Frustration among twelve commuting Pauli strings on five qubits

Each site has a spin ½ with Pauli matrices X, Y, Z, and a string is a product of these. Using the relations among its commuting terms, find the lowest eigenvalue E₀ of
  (a) H = −2Y₁Y₂ − 5X₄Y₅ + 3Z₁Z₂Z₃ − 5Y₁Y₃X₄ + 5Y₁Y₃Y₅ − 4Y₂Y₃X₄ − 3Z₃Z₄Z₅ − 5Z₃Y₄X₅ − 5X₁X₂Z₄Z₅ − 5Z₁Z₂Z₄Z₅ + 4Y₁X₃Z₄X₅ + 3Y₂X₃Z₄X₅
  (b) H = Y₁Y₂ + Z₄X₅ − Z₁X₂X₃ − Y₁Y₃X₅ + Y₂Y₃Z₄ + Y₂Y₃X₅ − X₃Y₄Z₅ − X₃X₄Y₅ − Z₁Z₂Z₃X₅ − X₁X₂Z₃X₅ − Y₁Z₃Y₄Y₅ − Y₂Z₃X₄Z₅
  (c) H = −2Y₁X₂ − 4Z₄Z₅ − 3X₁Y₂Z₃ + 5Z₁Z₂Z₃ − 3Y₁X₃Z₄ + 5Y₁X₃Z₅ − 5X₂X₃Z₄ − 3X₂X₃Z₅ − 2Z₃X₄Y₅ − 5X₁Z₂Y₃Z₅ − 4X₁Y₂Y₄X₅ + 5Y₁Y₃X₄X₅
  (d) H = X₁Y₂ + X₄Z₅ − X₁X₃Z₅ − Y₂X₃Z₅ − Z₃Y₄Y₅ − Z₃Z₄X₅ − Z₁X₂Y₃X₄ + Z₁X₂Y₃Z₅ − Y₁X₂Y₄Y₅ + Z₁Z₂Z₄X₅ − X₁Y₃Z₄Y₅ − Y₂Y₃Z₄Y₅

(a) Give each string the sign that H favours: g₁ = Y₁Y₂, g₂ = X₄Y₅, g₃ = −Z₁Z₂Z₃, g₄ = Y₁Y₃X₄, g₅ = −Y₁Y₃Y₅, g₆ = Y₂Y₃X₄, g₇ = Z₃Z₄Z₅, g₈ = Z₃Y₄X₅, g₉ = X₁X₂Z₄Z₅, g₁₀ = Z₁Z₂Z₄Z₅, g₁₁ = −Y₁X₃Z₄X₅, g₁₂ = −Y₂X₃Z₄X₅. With the projectors uₖ = (1 − gₖ)/2,
  H = −49 + 4u₁ + 10u₂ + 6u₃ + 10u₄ + 10u₅ + 8u₆ + 6u₇ + 10u₈ + 10u₉ + 10u₁₀ + 8u₁₁ + 6u₁₂.

Where a product is −1, at least one factor is −1. Among the frustrated products are
  g₁g₉g₁₀ = (−Z₁Z₂Z₄Z₅)(Z₁Z₂Z₄Z₅) = −1, so u₁ + u₉ + u₁₀ ≥ 1
  g₂g₄g₅ = (Y₁Y₃Y₅)(−Y₁Y₃Y₅) = −1, so u₂ + u₄ + u₅ ≥ 1
  g₃g₇g₁₀ = (−Z₁Z₂Z₄Z₅)(Z₁Z₂Z₄Z₅) = −1, so u₃ + u₇ + u₁₀ ≥ 1
With weights 4, 10 and 6 they add up to 4u₁ + 10u₂ + 6u₃ + 10u₄ + 10u₅ + 6u₇ + 4u₉ + 10u₁₀ ≥ 20. No coefficient exceeds H's, so E₀ ≥ −49 + 20 = −29.

The strings g₁, g₂, g₃, g₄ and g₇ are independent, so some state has g₁ = g₂ = g₃ = g₄ = g₇ = 1. In it
  g₅ = −g₂g₄ = −1
  g₆ = g₁g₄ = 1
  g₈ = g₂g₇ = 1
  g₉ = g₁g₃g₇ = 1
  g₁₀ = −g₃g₇ = −1
  g₁₁ = g₂g₄g₇ = 1
  g₁₂ = g₁g₂g₄g₇ = 1
It pays for g₅ and g₁₀, and has energy −49 + 10 + 10 = −29. The bounds meet, so E₀ = −29.

(b) Let g₁ = −Y₁Y₂, g₂ = −Z₄X₅, g₃ = Z₁X₂X₃, g₄ = Y₁Y₃X₅, g₅ = −Y₂Y₃Z₄, g₆ = −Y₂Y₃X₅, g₇ = X₃Y₄Z₅, g₈ = X₃X₄Y₅, g₉ = Z₁Z₂Z₃X₅, g₁₀ = X₁X₂Z₃X₅, g₁₁ = Y₁Z₃Y₄Y₅, g₁₂ = Y₂Z₃X₄Z₅. Then
  H = −12 + 2u₁ + 2u₂ + 2u₃ + 2u₄ + 2u₅ + 2u₆ + 2u₇ + 2u₈ + 2u₉ + 2u₁₀ + 2u₁₁ + 2u₁₂.

Among the frustrated products are
  g₄g₇g₁₁ = (−Y₁Z₃Y₄Y₅)(Y₁Z₃Y₄Y₅) = −1, so u₄ + u₇ + u₁₁ ≥ 1
  g₆g₈g₁₂ = (−Y₂Z₃X₄Z₅)(Y₂Z₃X₄Z₅) = −1, so u₆ + u₈ + u₁₂ ≥ 1
  g₂g₃g₅g₉ = (−Z₁X₂X₃Z₄X₅)(−Y₂Y₃Z₄)(Z₁Z₂Z₃X₅) = (−Z₁Z₂Z₃X₅)(Z₁Z₂Z₃X₅) = −1, so u₂ + u₃ + u₅ + u₉ ≥ 1
With weights 2, 2 and 2 they add up to 2u₂ + 2u₃ + 2u₄ + 2u₅ + 2u₆ + 2u₇ + 2u₈ + 2u₉ + 2u₁₁ + 2u₁₂ ≥ 6, so E₀ ≥ −12 + 6 = −6.

The strings g₁, g₂, g₃, g₄ and g₇ are independent, so some state has g₁ = g₂ = g₃ = g₄ = g₇ = 1. In it
  g₅ = −g₁g₂g₄ = −1
  g₆ = g₁g₄ = 1
  g₈ = g₂g₇ = 1
  g₉ = g₁g₃g₄ = 1
  g₁₀ = g₃g₄ = 1
  g₁₁ = −g₄g₇ = −1
  g₁₂ = −g₁g₂g₄g₇ = −1
It pays for g₅, g₁₁ and g₁₂, and has energy −12 + 2 + 2 + 2 = −6. The bounds meet, so E₀ = −6.

(c) Let g₁ = Y₁X₂, g₂ = Z₄Z₅, g₃ = X₁Y₂Z₃, g₄ = −Z₁Z₂Z₃, g₅ = Y₁X₃Z₄, g₆ = −Y₁X₃Z₅, g₇ = X₂X₃Z₄, g₈ = X₂X₃Z₅, g₉ = Z₃X₄Y₅, g₁₀ = X₁Z₂Y₃Z₅, g₁₁ = X₁Y₂Y₄X₅, g₁₂ = −Y₁Y₃X₄X₅. Then
  H = −46 + 4u₁ + 8u₂ + 6u₃ + 10u₄ + 6u₅ + 10u₆ + 10u₇ + 6u₈ + 4u₉ + 10u₁₀ + 8u₁₁ + 10u₁₂.

Among the frustrated products are
  g₁g₃g₄ = (Z₁Z₂Z₃)(−Z₁Z₂Z₃) = −1, so u₁ + u₃ + u₄ ≥ 1
  g₂g₅g₆ = (Y₁X₃Z₅)(−Y₁X₃Z₅) = −1, so u₂ + u₅ + u₆ ≥ 1
  g₆g₉g₁₂ = (Y₁Y₃X₄X₅)(−Y₁Y₃X₄X₅) = −1, so u₆ + u₉ + u₁₂ ≥ 1
  g₄g₇g₁₁g₁₂ = (Z₁Y₂Y₃Z₄)(X₁Y₂Y₄X₅)(−Y₁Y₃X₄X₅) = (Y₁Y₃X₄X₅)(−Y₁Y₃X₄X₅) = −1, so u₄ + u₇ + u₁₁ + u₁₂ ≥ 1
With weights 4, 6, 4 and 6 they add up to 4u₁ + 6u₂ + 4u₃ + 10u₄ + 6u₅ + 10u₆ + 6u₇ + 4u₉ + 6u₁₁ + 10u₁₂ ≥ 20, so E₀ ≥ −46 + 20 = −26.

The strings g₁, g₂, g₃, g₅ and g₉ are independent, so some state has g₁ = g₂ = g₃ = g₅ = g₉ = 1. In it
  g₄ = −g₁g₃ = −1
  g₆ = −g₂g₅ = −1
  g₇ = g₁g₅ = 1
  g₈ = g₁g₂g₅ = 1
  g₁₀ = g₁g₂g₃g₅ = 1
  g₁₁ = g₂g₃g₉ = 1
  g₁₂ = g₂g₅g₉ = 1
It pays for g₄ and g₆, and has energy −46 + 10 + 10 = −26. The bounds meet, so E₀ = −26.

(d) Let g₁ = −X₁Y₂, g₂ = −X₄Z₅, g₃ = X₁X₃Z₅, g₄ = Y₂X₃Z₅, g₅ = Z₃Y₄Y₅, g₆ = Z₃Z₄X₅, g₇ = Z₁X₂Y₃X₄, g₈ = −Z₁X₂Y₃Z₅, g₉ = Y₁X₂Y₄Y₅, g₁₀ = −Z₁Z₂Z₄X₅, g₁₁ = X₁Y₃Z₄Y₅, g₁₂ = Y₂Y₃Z₄Y₅. Then
  H = −12 + 2u₁ + 2u₂ + 2u₃ + 2u₄ + 2u₅ + 2u₆ + 2u₇ + 2u₈ + 2u₉ + 2u₁₀ + 2u₁₁ + 2u₁₂.

Among the frustrated products are
  g₁g₃g₄ = (−Y₂X₃Z₅)(Y₂X₃Z₅) = −1, so u₁ + u₃ + u₄ ≥ 1
  g₂g₅g₆ = (−Z₃Z₄X₅)(Z₃Z₄X₅) = −1, so u₂ + u₅ + u₆ ≥ 1
With weights 2 and 2 they add up to 2u₁ + 2u₂ + 2u₃ + 2u₄ + 2u₅ + 2u₆ ≥ 4, so E₀ ≥ −12 + 4 = −8.

The strings g₁, g₂, g₃, g₅ and g₇ are independent, so some state has g₁ = g₅ = −1, g₂ = g₃ = g₇ = 1. In it
  g₄ = −g₁g₃ = 1
  g₆ = −g₂g₅ = 1
  g₈ = g₂g₇ = 1
  g₉ = −g₂g₃g₅g₇ = 1
  g₁₀ = g₁g₃g₅g₇ = 1
  g₁₁ = −g₂g₃g₅ = 1
  g₁₂ = g₁g₂g₃g₅ = 1
It pays for g₁ and g₅, and has energy −12 + 2 + 2 = −8. The bounds meet, so E₀ = −8.